Searching for the best lower bound from a fixed number of operators: one C–C σ bond and one C–H σ bond of the benzenium ion with its C5–H11 bond stretched to 1.25 Å

The benzenium ion (C₆H₇⁺, SMILES C1=C[CH+]C=CC1, with its heavy atoms numbered from the left), with its C5–H11 bond stretched from 1.08 to 1.25 Å. Bond lengths in Å: C4–C5 1.37. We keep 4 electrons in 4 localized RHF/6-31G orbitals, and freeze the other 38. Filled in the mean field: 1 = σ(C4–C5), 2 = σ(C5–H11). Empty: 3 = σ*(C5–H11), 4 = σ*(C4–C5).

Let a_p and b_p remove an up and a down electron from orbital p, and E_pq = a_p†a_q + b_p†b_q. Then H = Σ h_pq E_pq + ½ Σ (pq|rs) (E_pq E_rs − δ_qr E_ps) is defined by these rounded integrals, with h_pq = h_qp and (pq|rs) = (qp|rs) = (rs|pq). Any others are set to zero. That can drop small repulsion integrals, apart from their mean field, which we add to h. With that and the rounding, this H is only a model of the active space. Energies are in millihartree.
h11 = −2627, h22 = −2274, h33 = −1566, h44 = −1379, h12 = −119, h13 = −34, h14 = 163, h23 = −222, h24 = 47, h34 = 52
(11|11) = 751, (11|22) = 405, (11|33) = 403, (11|44) = 678, (22|22) = 644, (22|33) = 610, (22|44) = 410, (33|33) = 629, (33|44) = 408, (44|44) = 666
(12|12) = 17, (13|13) = 18, (14|14) = 149, (23|23) = 162, (24|24) = 20, (34|34) = 20
(11|13) = −10, (11|14) = −5, (11|23) = 110, (11|24) = −32, (11|34) = −3, (22|12) = 24, (22|13) = 26, (22|14) = −85, (22|23) = 17, (22|24) = 3, (22|34) = −4, (33|12) = 17, (33|13) = 21, (33|14) = −89, (33|23) = −16, (33|24) = 5, (44|12) = −2, (44|13) = −9, (44|14) = 5, (44|23) = 113, (44|24) = −24, (44|34) = 2
(12|13) = 16, (12|14) = −14, (12|23) = 8, (12|24) = −12, (12|34) = −14, (13|14) = −6, (13|23) = −2, (13|24) = −12, (13|34) = −16, (14|23) = −41, (14|24) = −10, (14|34) = −8, (23|24) = −4, (23|34) = 9, (24|34) = 17

E₀ is the lowest energy of this finite-basis H for 4 electrons with total spin 0. ⟨H⟩ is linear in the moments γ_pq = ⟨E_pq⟩ and Γ(pq|rs) = ⟨E_pq E_rs⟩ − δ_qr γ_ps, the spin-free one- and two-electron reduced density matrices (RDMs). As H is real, we can take the state to be real, with γ_pq = γ_qp and Γ(pq|rs) = Γ(rs|pq) = Γ(qp|sr). Minimizing ⟨H⟩ over all values of the moments that meet a chosen set of necessary conditions is a semidefinite program, and gives a lower bound (the variational 2-RDM method, or bootstrap).

Our operators are the excitations E_pq, the triplet excitations M_pq = √6 b_p†a_q, the singlet pairs S_pq = b_q a_p + b_p a_q, the triplet pairs T_pq = √6 a_q a_p, the hole pairs S† and T†, and c_p = √2 a_p and c†. The square roots only clear fractions. Averaging a state over all directions of its spin leaves γ and Γ unchanged, so we always do so, for trial states too. Then γ and Γ determine the averages of our operators' products. Normal ordering gives
⟨E_pq†E_rs⟩ = δ_pr γ_qs + Γ(qp|rs)
⟨M_pq†M_rs⟩ = 3δ_pr γ_qs − Γ(qp|rs) − 2Γ(qs|rp)
⟨S_pq†S_rs⟩ = Γ(pr|qs) + Γ(ps|qr)
For holes, add 2δ_pq w_rs + 2δ_rs w_pq − δ_ps w_rq − δ_rq w_ps to each Γ(pq|rs), where w = δ − γ.

The N-representability conditions that we impose are:
- Sum rules, two for the number of electrons and one for the total spin: Σ γ_pp = 4, Σ_r Γ(pq|rr) = 3γ_pq and Σ_r Γ(pr|rq) = 0.
- Box bounds: 0 ≤ γ_pp ≤ 2, 0 ≤ Γ(pp|qq) ≤ 4, and any other γ is within ±1 and Γ within ±2.
- ⟨A†A⟩ ≥ 0 for each single operator A above.
- The square O†O has ⟨O†O⟩ ≥ 0 for every real combination O of the operators in a chosen basis, so that their moment matrix ⟨A†B⟩ is positive semidefinite. It has a block for each type of operator, and the constant 1 counts as type E. Complete blocks give the P (S, T), Q (S†, T†) and G (E, M) conditions.

This H is small enough to diagonalize, so we do that first. To make a trial state, we take the main kets of the exact lowest state, and optimize and round their amplitudes. This trial state, which we don't normalize, gives an upper bound. In its kets, pq creates the singlet pair a_p†b_q† + a_q†b_p†, and pp creates a_p†b_p†.
ψ = 200|11 22⟩ − 23|11 33⟩ − 12|22 44⟩ + 4|14 23⟩ + 2|13 24⟩ + 2|33 44⟩ − |11 44⟩ − |12 33⟩ − |12 44⟩
Its energy is U ≈ −6850.991, and its correlation energy, counted from its first ket, is 30. The orbitals hold 1.99, 1.97, 0.03 and 0.01 electrons. By the gap we mean U minus the lower bound, and by a gain or loss a rise or fall of the lower bound. We also solve with complete blocks beforehand, and use that bound and E₀ to judge our progress and decide when to stop.

We start with the operators that come nearest to annihilating ψ, those whose ⟨A†A⟩ in ψ is under 0.2 times its average over all states with this number and spin:
Block E: all but the constant, E11, E22, E31, E32, E41 and E42
Block M: all but M31, M32, M41 and M42
Block S: all but S11, S12 and S22
Block S†: all but S33†, S34† and S44†
Block T: all but T12
Block T†: all but T34†
Block c: c3, c4
Block c†: c1†, c2†
The bound is then −7821.

We may add 15 operators, and want the smallest gap. We first choose them greedily. At each step we look for single operators or small groups that would rule out the current minimizer, and shortlist them, mainly by cheap estimates that use ψ. We try each candidate by solving again, and keep the one that raises the bound most per operator. Those that we show or work through are picked afterwards: the winner, and a sample that favours large gains and violations. Choices are made before rounding, and ties or very near ties are broken arbitrarily. Gains, losses and computed bounds follow from the rounded gaps, so a very small gain or loss shows as zero. Moments, matrix entries, weights and other diagnostics are each rounded from unrounded values, so they can disagree in the last digits, or show as zero when small. Numbers are computed in floating point unless they are called proved. Proved bounds are rounded outwards, and the windows between them come from the printed numbers, as do percentages. By the minimizer we mean the optimal moments, taken near their analytic centre if they aren't unique.

In tables, O combines the new operators, and perhaps some already in the basis, so that its square has a negative average at the minimizer.

Steps 1 and 2, showing only what we keep:
step | gap | add | O | ⟨O†O⟩ | in ψ | gain
1 | 970 | E41 | E13 − E14 − E41 | −6.0 | 1.8 | 502
2 | 468 | M32 | M13 + M24 + M32 | −18 | 5.9 | 362

The dual solution is a certificate: it writes ⟨H⟩ as the bound plus nonnegative terms, such as weighted squares. A term's slack is its value in ψ, so the slacks add up to the gap and show where the bound, or ψ, falls short. In a tight certificate, an operator's square can therefore have a large weight only if the operator nearly annihilates ψ. A certificate's split into squares isn't unique, so squares that we quote in different places can come from different splits.

Step 3. The gap is 105.9. We try 17 candidates, and show 9.
Slack in each block or other part of the certificate, leaving out any that rounds to zero: box bounds 76, E 20, M 7, S 2, S† 1.
(a) The minimizer has Γ(13|13) = −2 (0.00 in ψ; coefficient 18 in ⟨H⟩, counting every term with this moment), Γ(11|11) = 1.93 and Γ(33|33) = 0.01. For O = S33 + 0.6 S11,
⟨O†O⟩ = 2Γ(33|33) + 0.72Γ(11|11) + 2.4Γ(13|13) = 0.02 + 1.39 − 4.80 = −3.39, against 1.5 in ψ.
Adding S11 would constrain Γ(13|13), whose box-bound term has slack 36. It gains 42.1.
(b) The minimizer has Γ(24|24) = −2 (−0.01 in ψ; coefficient 20 in ⟨H⟩), γ22 = 1.96, γ44 = 0.04, Γ(22|44) = 0.07 and Γ(24|42) = −0.04. For O = M24 − 0.6 M42,
⟨O†O⟩ = [3γ44 − 2Γ(22|44) − Γ(24|42)] + 0.36[3γ22 − 2Γ(22|44) − Γ(24|42)] + 3.6Γ(24|24) = 0.02 + 2.08 − 7.20 = −5.10, against 2.1 in ψ.
Adding M42 would constrain Γ(24|24), whose box-bound term has slack 40. It gains 47.3.
Gains from other candidates: E31 → 36.4; E42 → 40.3; M31 → 43.6; M41 → 8.0; S22 → 44.4; S33† → 40.6; S44† → 46.4.
We keep M42, which moves an electron from σ(C5–H11) to σ*(C4–C5) and flips its spin.

Step 4. The gap is 58.6. We try 16 candidates, and show 5.
Slack by part: box bounds 36, E 13, M 7, S 2, S† 1.
Terms with most slack, taking at most one from each block: 18(2 + Γ(13|13)) has 36; the square of E14 − 0.28 E23 + 0.17 E41 − 0.09 E13 + … with weight 448 has 12.
The off-diagonal moments that lower the minimizer's energy most, relative to ψ, are Γ(13|13) = −2 (0.00 in ψ; coefficient 18 in ⟨H⟩), Γ(14|14) = −0.26 (−0.12 in ψ; coefficient 149 in ⟨H⟩) and Γ(14|23) = 0.23 (0.06 in ψ; coefficient −82 in ⟨H⟩).
The minimizer has Γ(13|13) = −2 (0.00 in ψ; coefficient 18 in ⟨H⟩), γ11 = 1.98, γ33 = 0.04 and Γ(13|31) = −0.04. For O = E13 + 0.6 E31,
⟨O†O⟩ = [γ33 + Γ(13|31)] + 0.36[γ11 + Γ(13|31)] + 1.2Γ(13|13) = 0.00 + 0.70 − 2.40 = −1.70, against 0.71 in ψ.
Adding E31 would constrain Γ(13|13), whose box-bound term has slack 36. It gains 34.7.
Other candidates:
add | O | ⟨O†O⟩ | in ψ | gain
M31 | M13 − 0.6 M31 | −5.1 | 2.1 | 37.2
M41 | M14 − 0.1 M41 | −0.079 | 0.010 | 5.7
S11 | S33 + 0.6 S11 | −3.3 | 1.5 | 42.0
S33† | S11† + 0.6 S33† | −3.4 | 1.4 | 36.2
We keep S11, which takes a singlet pair from σ(C4–C5). To see why S44 and S11 go together, note that S44|22 44⟩ = S11|11 22⟩. These kets have amplitudes −12 and 200 in ψ, so they cancel in S44 + 0.06 S11. Its square averages to 0.00033 in ψ, against 0.015 for S44 alone. The new certificate has S11 in the square of S44 + 0.21 S33 − 0.12 S34 + 0.1 S11 + …, with weight 217, and its cross terms with S11 supply all of the coefficient 18 of Γ(13|13) in ⟨H⟩.

Step 5. The gap is 16.55. We try 15 candidates, and show 6.
Terms with most slack: the square of E14 − 0.5 E23 − 0.26 E24 + 0.14 E41 + … with weight 213 has 5.1; the square of M13 + 0.62 M12 − 0.23 M24 − 0.13 M34 + … with weight 115 has 3.4; the square of S44 + 0.21 S33 − 0.12 S34 + 0.1 S11 + … with weight 217 has 2.2.
(a) The minimizer has Γ(14|23) = 0.24 (0.06 in ψ; coefficient −82 in ⟨H⟩). For A = E14, B = E23, C = E32 and D = E41,
⟨A†A⟩ = γ44 + Γ(14|41) = 0.016
⟨A†B⟩ = Γ(14|32) = −0.013, ⟨B†B⟩ = γ33 + Γ(23|32) = 0.042
⟨A†C⟩ = Γ(14|23) = 0.24, ⟨B†C⟩ = Γ(23|23) = −0.28, ⟨C†C⟩ = γ22 + Γ(23|32) = 1.96
⟨A†D⟩ = Γ(14|14) = −0.16, ⟨B†D⟩ = Γ(14|23) = 0.24, ⟨C†D⟩ = Γ(14|32) = −0.01, ⟨D†D⟩ = γ11 + Γ(14|41) = 1.99
So O = A − B − 0.3C + 0.2D has ⟨O†O⟩ = −0.13, against 0.072 in ψ.
Adding E32 gains 6.55.
(b) The minimizer has Γ(13|13) = −0.21 (0.00 in ψ; coefficient 18 in ⟨H⟩), γ11 = 1.985, γ22 = 1.958, γ33 = 0.04, Γ(11|11) = 1.979, Γ(12|12) = −0.003, Γ(22|22) = 1.953, Γ(23|23) = −0.28 and Γ(33|33) = 0.04. For O = S11† + 0.9 S22† + 0.2 S33†,
⟨O†O⟩ = [4 − 4γ11 + 2Γ(11|11)] + 0.81[4 − 4γ22 + 2Γ(22|22)] + 0.04[4 − 4γ33 + 2Γ(33|33)] + 3.6Γ(12|12) + 0.8Γ(13|13) + 0.72Γ(23|23) = 0.018 + 0.060 + 0.157 − 0.011 − 0.168 − 0.202 = −0.146, against 0.053 in ψ.
Adding S33† gains 1.99.
Gains from other candidates: M31 → 2.34; M41 → 0.43; S22 → 1.71; S44† → 0.89.
We keep E32, which moves an electron from σ(C5–H11) to σ*(C5–H11). Note that E23|11 33⟩ = E32|11 22⟩. These kets have amplitudes −23 and 200 in ψ, so they cancel in E23 + 0.12 E32. Its square averages to 0.0019 in ψ, against 0.028 for E23 alone. The new certificate has E32 in the square of E14 − 0.91 E23 − 0.4 E24 − 0.14 E32 + …, with weight 116, and its cross terms with E32 supply −33 of the coefficient −82 of Γ(14|23) in ⟨H⟩.

Step 6. The gap is 10.00. We try 14 candidates, and show 7.
Slack by part: E 1.8, M 4.1, S 2.9, S† 0.8, T 0.2, T† 0.2.
(a) The minimizer has Γ(13|13) = −0.20 (0.00 in ψ; coefficient 18 in ⟨H⟩), Γ(11|11) = 1.97, Γ(12|12) = 0.00, Γ(22|22) = 1.95, Γ(23|23) = −0.25 and Γ(33|33) = 0.032. For O = S33 + 0.1 S11 + 0.1 S22,
⟨O†O⟩ = 2Γ(33|33) + 0.02Γ(11|11) + 0.02Γ(22|22) + 0.4Γ(13|13) + 0.4Γ(23|23) + 0.04Γ(12|12) = 0.064 + 0.039 + 0.039 − 0.080 − 0.100 + 0.000 = −0.038, against 0.041 in ψ.
Adding S22 gains 2.02.
(b) The minimizer has γ11 = 1.985, γ22 = 1.965, γ33 = 0.03, Γ(11|11) = 1.971, Γ(12|12) = −0.002 and Γ(22|22) = 1.953. For O = S11† + 0.9 S22† + 0.2 S33†,
⟨O†O⟩ = [4 − 4γ11 + 2Γ(11|11)] + 0.81[4 − 4γ22 + 2Γ(22|22)] + 0.04[4 − 4γ33 + 2Γ(33|33)] + 3.6Γ(12|12) + 0.8Γ(13|13) + 0.72Γ(23|23) = 0.002 + 0.037 + 0.158 − 0.007 − 0.160 − 0.180 = −0.150, against 0.053 in ψ.
Adding S33† gains 3.02.
(c) The minimizer has Γ(11|11) = 1.971 (1.990 in ψ) and Γ(14|14) = −0.17 (−0.12 in ψ; coefficient 149 in ⟨H⟩). For A = S11† and B = S44†,
⟨A†A⟩ = 4 − 4γ11 + 2Γ(11|11) = 0.004
⟨A†B⟩ = 2Γ(14|14) = −0.35, ⟨B†B⟩ = 4 − 4γ44 + 2Γ(44|44) = 3.96
So O = A + 0.1B has ⟨O†O⟩ = −0.026, against 0.0063 in ψ.
Adding S44† gains 3.80.
Gains from other candidates: E31 → 1.15; E42 → 0.78; M31 → 2.21; M41 → 1.70.
We keep S44†, which puts a singlet pair into σ*(C4–C5). Note that S11†|22 44⟩ = S44†|11 22⟩. These kets have amplitudes −12 and 200 in ψ, so they cancel in S11† + 0.06 S44†. Its square averages to 0.00004 in ψ, against 0.015 for S11† alone. The new certificate has S44† in the square of S11† + 0.33 S14† − 0.13 S12† + 0.07 S44† + …, with weight 192, and its cross terms with S44† supply 54 of the coefficient 149 of Γ(14|14) in ⟨H⟩.

Step 7. The gap is 6.20. We try 13 candidates.
Terms with most slack: the square of S44 + 0.29 S33 + 0.25 S14 − 0.17 S34 + … with weight 163 has 1.8; the square of E34 + 0.66 E12 − 0.58 E43 + 0.51 E23 + … with weight 109 has 1.0.
Off the diagonal, the energy is lowered most by Γ(13|13) = −0.22 (0.00 in ψ; coefficient 18 in ⟨H⟩), Γ(14|22) = 0.022 (0.000 in ψ; coefficient −170 in ⟨H⟩) and Γ(23|23) = −0.249 (−0.227 in ψ; coefficient 162 in ⟨H⟩).
As a check, we then solve for each operator not yet in block E, with these gains: the constant → 0.03; E11 → 0.03; E22 → 0.03; E31 → 1.21; E42 → 0.31.
And for each not yet in block M: M31 → 2.05; M41 → 0.67.
And for each not yet in block S: S12 → 0.36; S22 → 2.31.
And for each not yet in block S†: S33† → 2.38; S34† → 0.07.
And for each not yet in block T: T12 → 0.01.
And for each not yet in block T†: T34† → 0.01.
The best of these is also the best of our candidates. We keep S33†, which puts a singlet pair into σ*(C5–H11). Note that S22†|11 33⟩ = S33†|11 22⟩. These kets have amplitudes −23 and 200 in ψ, so they cancel in S22† + 0.12 S33†. Its square averages to 0.00023 in ψ, against 0.052 for S22† alone. The new certificate has S33† in the square of S22† + 0.31 S11† − 0.28 S12† + 0.12 S33† + …, with weight 93, and its cross terms with S33† supply 44 of the coefficient 162 of Γ(23|23) in ⟨H⟩.

Steps 8 and 9, showing only what we keep:
step | gap | add | O | ⟨O†O⟩ | in ψ | gain
8 | 3.82 | M41 | M14 − M23 + 0.2 M32 − 0.1 M41 | −0.053 | 0.039 | 1.27
9 | 2.550 | S22 | S33 + S44 + 0.1 S22 + 0.07 S11 | −0.028 | 0.0028 | 0.671

With 9 operators added, the bound is −6852.870 and the gap is 1.879. We stop here, because the gap is already small enough. From now on we allow only 9 operators, instead of 15.

Later choices can make earlier ones redundant, so we next try swaps. We take out each of the added operators in turn, try up to 20 likely others in its place, and list the best of them. For up to seven rounds we make the best swap, unless it gains very little. After the first round, a table may show only the best swap and a random sample of the others.

Swap 1. The gap is 1.879.
Terms with most slack: the square of E12 + 0.95 E34 − 0.59 E43 − 0.55 E21 + … with weight 42 has 0.47; the square of S23† − 0.65 S14† − 0.62 S22† + 0.5 S12† + … with weight 58 has 0.25.
take out | gap without it | put in | gap then
E32 | 13.45 | E42 | 13.36
E41 | 8.06 | S12 | 7.91
M32 | 5.02 | S12 | 2.630
M41 | 3.23 | S12 | 2.274
M42 | 1.961 | S12 | 1.757
S11 | 2.377 | M31 | 2.125
S22 | 2.550 | S12 | 2.387
S33† | 2.523 | M31 | 2.186
S44† | 2.356 | M31 | 2.250
Without M42, the minimizer has Γ(34|44) = −0.0009 (0.0003 in ψ; coefficient 4 in ⟨H⟩) and Γ(14|24) = 0.024 (0.010 in ψ; coefficient −20 in ⟨H⟩). For A = S34, B = S44, C = S11 and D = S12,
⟨A†A⟩ = Γ(33|44) + Γ(34|43) = 0.0024
⟨A†B⟩ = 2Γ(34|44) = −0.0017, ⟨B†B⟩ = 2Γ(44|44) = 0.0172
⟨A†C⟩ = 2Γ(13|14) = 0.019, ⟨B†C⟩ = 2Γ(14|14) = −0.258, ⟨C†C⟩ = 2Γ(11|11) = 3.98
⟨A†D⟩ = Γ(13|24) + Γ(14|23) = 0.079, ⟨B†D⟩ = 2Γ(14|24) = 0.048, ⟨C†D⟩ = 2Γ(11|12) = 0.00, ⟨D†D⟩ = Γ(11|22) + Γ(12|21) = 1.96
So O = A + B + 0.06C − 0.06D has ⟨O†O⟩ = −0.0063, against 0.0011 in ψ.
We swap M42 for S12.

Swap 2. The gap is 1.757.
Slack by part: E 0.50, M 0.23, S 0.30, S† 0.25, T 0.24, T† 0.24.
take out | gap without it | put in | gap then
E32 | 13.79 | E42 | 13.39
E41 | 7.93 | S34† | 7.88
M32 | 2.643 | S34† | 2.601
M41 | 2.286 | S34† | 2.229
S11 | 2.406 | M31 | 2.232
S12 | 1.961 | E42 | 1.811
S22 | 2.624 | M42 | 2.387
S33† | 2.344 | M31 | 2.239
S44† | 2.626 | M42 | 2.327
These swaps would gain very little, if anything, so we stop.

A greedy search favours the blocks that it has already opened. So for each block that lacks more than 4 operators at the start, we also try filling it first, and using the others only once it stops gaining. In both stages we undo any last steps that gain little per operator. These are the operators picked, with the gap after each:
Block E first: E41 → 468; E32 → 146.7; E42 → 63.6; E31 → 27.87; the constant and E11 → 26.41; S22 → 12.31; M41 → 4.07; S33† → 3.06.
We also try a beam search, with a tighter shortlist. It extends each basis by only its most promising candidates, and keeps the best four such bases of each size, counting those with equal gaps as one. It picks these, with the gap after each: E41 → 468; S33† → 132.3; E42 → 31.6; E32 → 15.31; S44† → 6.81; S22 → 4.98; M32 and M41 → 2.339; S11 → 1.811.

We can also work downwards, by completing blocks and then repeatedly dropping the new operators that the certificate needs least, until few enough are left:
blocks completed | new operators | gap with them all | left after pruning | gap
all | 23 | 1.022 | 1, E22, E32, E41, M32, M41, S22, S33†, S44† | 1.514

The best choice that we kept is the constant, E22, E32, E41, M32, M41, S22, S33† and S44†, with a gap of 1.514 against the greedy 1.879. It has 7 operators in common with the greedy choice.

Completing every block, which gives all of P, Q and G, would leave a gap of 1.022. Adding the T1 and T2 conditions as well, ⟨O†O + OO†⟩ ≥ 0 for every cubic O, would leave 0.330.

The sum-of-squares certificate for the conditions that we chose, rounded to rational numbers and verified in exact arithmetic, proves E₀ ≥ −6852.506. These are some of its main squares:
weight | operator | slack
571 | E14 − 0.13 E24 − 0.12 E23 − 0.15 + … | 0.11
346 | E23 − 0.36 E33 − 0.35 E22 + 0.7 + … | 0.10
304 | E22 + 0.99 E33 + 0.49 E12 − 2 + … | 0.51
111 | M14 + 0.5 M33 + 0.49 M22 − 0.24 M23 + … | 0.14
64 | S33 + 0.26 S44 − 0.25 S34 + 0.12 S22 + … | 0.08
58 | S22† − 0.2 S12† + 0.19 S23† + 0.12 S33† + … | 0.06
Since E14 puts an electron into the nearly full σ(C4–C5), it nearly annihilates ψ, and its square averages to only 0.0091 there.

With the trial state, we have proved −6852.506 ≤ E₀ ≤ −6850.991, a window of 1.515, or 5.1% of ψ's correlation energy. Our earlier diagonalization gave E₀ ≈ −6851.322, so the lower bound is off by 1.184 and the upper by 0.331.